Sturmian bounds for H₆⁵⁺ as a piece of the square lattice

Nuclei 1–6, each of charge 1, are fixed in the xy plane at (0,0), (0,1), (0,2), (1,1), (1,2) and (2,2). An electron in ℝ³, at distances r₁, …, r₆ from them, has H = −½Δ − 1/r₁ − … − 1/r₆ in atomic units. We enclose its ground energy E.

Bounds are rounded outwards (lower ones down, upper ones up), and the ratios Mv/v up for E's lower bound and down for its upper one. Gaps and percentages of −E come from the printed bounds.

The point group C₂v makes the sites within {1,6} and {2,5} equivalent. The table gives the distances Rᵢⱼ, the potential of the other charges Zⱼ, and ⟨H⟩ (rounded up) in each nucleus's own 1s orbital. Distances, overlaps and matrices are shown rounded, but used unrounded.
site | to 1 | to 2 | to 3 | to 4 | to 5 | to 6 | Σ Zⱼ/Rᵢⱼ | 1s energy
1 | 0 | 1 | 2 | 1.41 | 2.24 | 2.83 | 3.01 | −3.08
2 | 1 | 0 | 1 | 1 | 1.41 | 2.24 | 4.15 | −3.72
3 | 2 | 1 | 0 | 1.41 | 1 | 2 | 3.71 | −3.50
4 | 1.41 | 1 | 1.41 | 0 | 1 | 1.41 | 4.12 | −3.77
Site 4 gives E ≤ −3.77, and merging all 6 units of charge gives E ≥ −18.

In the inner product of −½Δ + k²/2, k/rᵢ = Σₙ Pᵢₙ/n, where Pᵢₙ projects on the n² Sturmians of shell n about site i (hydrogen orbitals, all with exponent k). So H ≥ −k²/2 exactly when K = Σ ZᵢPᵢₙ/n is at most k (Birman–Schwinger). Past shell N, replacing 1/n by 1/(N+1) raises K and gives a lower bound on E, while replacing it by 0 gives an upper bound. As Σₙ Pᵢₙ = 1, either leaves a finite matrix.

For N = 1, K ≤ 3 + ½Σ ZᵢPᵢ₁, and that sum's nonzero eigenvalues are those of Mᵢⱼ = S(Rᵢⱼ)Zⱼ, with the overlap S(R) = (1+kR)e^(−kR). For a positive v, the top one lies between the least and greatest (Mv)ᵢ/vᵢ (Collatz–Wielandt). At k = 3.7, S(1) = 0.116, S(1.41) = 0.033, S(2) = 0.0051, S(2.24) = 0.0024 and the rest are under 0.0005. Here are M, with its columns summed over equivalent sites, and a v:
M | 1,6 | 2,5 | 3 | 4 | v | Mv/v
1 | 1.000 | 0.119 | 0.005 | 0.033 | 1 | 1.158
2 | 0.119 | 1.033 | 0.116 | 0.116 | 1 | 1.385
3 | 0.010 | 0.232 | 1 | 0.033 | 1 | 1.276
4 | 0.067 | 0.232 | 0.033 | 1 | 1 | 1.333
So K ≤ 3 + 1.385/2 ≤ 3.7, and E ≥ −6.845.
For the upper bound, K ≥ Σ ZᵢPᵢ₁. At k = 2.1, S(1) = 0.380, S(1.41) = 0.204, S(2) = 0.078, S(2.24) = 0.052 and S(2.83) = 0.018. Here are M, with its columns summed over equivalent sites, and a v:
M | 1,6 | 2,5 | 3 | 4 | v | Mv/v
1 | 1.018 | 0.432 | 0.078 | 0.204 | 3 | 2.181
2 | 0.432 | 1.204 | 0.380 | 0.380 | 5 | 2.145
3 | 0.156 | 0.759 | 1 | 0.204 | 4 | 2.320
4 | 0.407 | 0.759 | 0.204 | 1 | 5 | 2.166
So K reaches 2.145 ≥ 2.1, and E ≤ −2.205.

More shells, with k tuned, give these bounds in interval arithmetic. Only functions invariant under C₂v are needed, as the ground state is positive.
N | functions | tail 6/(N+1) | lower | upper | gap/(−E) | time
1 | 4 | 3 | −6.70 | −2.29 | 93% | 50 ms
2 | 14 | 2 | −5.07 | −3.56 | 32% | 40 ms
3 | 34 | 3/2 | −4.82 | −4.32 | 11% | 30 ms
4 | 66 | 6/5 | −4.76 | −4.61 | 3.2% | 40 ms
6 | 180 | 6/7 | −4.738 | −4.710 | 0.59% | 80 ms
8 | 380 | 2/3 | −4.733 | −4.721 | 0.25% | 0.3 s
12 | 1134 | 6/13 | −4.7301 | −4.7264 | 0.078% | 2.9 s
14 | 1736 | 2/5 | −4.7297 | −4.7272 | 0.053% | 6.3 s
From N = 8 to 14 the gap falls like N^−2.8. The upper bound passes site 4's −3.77 by N = 3. An uncertified Ritz calculation in 294 Gaussians gives −4.7287.

A cut only misprices the weight beyond it. Here, uncertified, are the N = 14 trial state's weights ⟨Pᵢₙ⟩ in percent, the Gaussians' ⟨1/rᵢ⟩ = −∂E/∂Zᵢ, and the same derivative of the N = 2 lower bound.
site | n=1 | 2 | 3 | 4 | 5 | n>5 | ⟨1/rᵢ⟩ | at N=2
1 | 4.9 | 18.3 | 33.8 | 27.2 | 10.0 | 5.8 | 0.691 | 0.909
2 | 31.7 | 39.4 | 21.8 | 4.7 | 1.1 | 1.3 | 1.19 | 1.39
3 | 21.4 | 40.1 | 29.6 | 6.3 | 1.2 | 1.4 | 1.06 | 1.24
4 | 36.0 | 42.9 | 17.7 | 1.7 | 0.8 | 0.9 | 1.27 | 1.40
So ⟨−½Δ⟩ ≈ −4.729 + 2×0.691 + 2×1.19 + 1.06 + 1.27 ≈ 1.4. Cutting only some sites from 8 shells to 2 drops the lower bound from −4.733 to −4.944 for {1,6} (4.5% of −E), −4.772 for {2,5} (0.83%), −4.755 for {3} (0.47%) and −4.744 for {4} (0.23%).

Taking one nucleus away, with the others fixed, releases its repulsion less the rise in E:
removed | N | new E | repulsion lost | net energy released
1 | 10 | [−4.1006, −4.0960] | [3.0078, 3.0079] | [2.3741, 2.3813]
2 | 10 | [−3.7320, −3.7263] | [4.1543, 4.1544] | [3.1509, 3.1592]
3 | 12 | [−3.8048, −3.8014] | [3.7071, 3.7072] | [2.7788, 2.7848]
4 | 12 | [−3.6296, −3.6258] | [4.1213, 4.1214] | [3.0174, 3.0238]
Losing nucleus 2 provably releases most among these.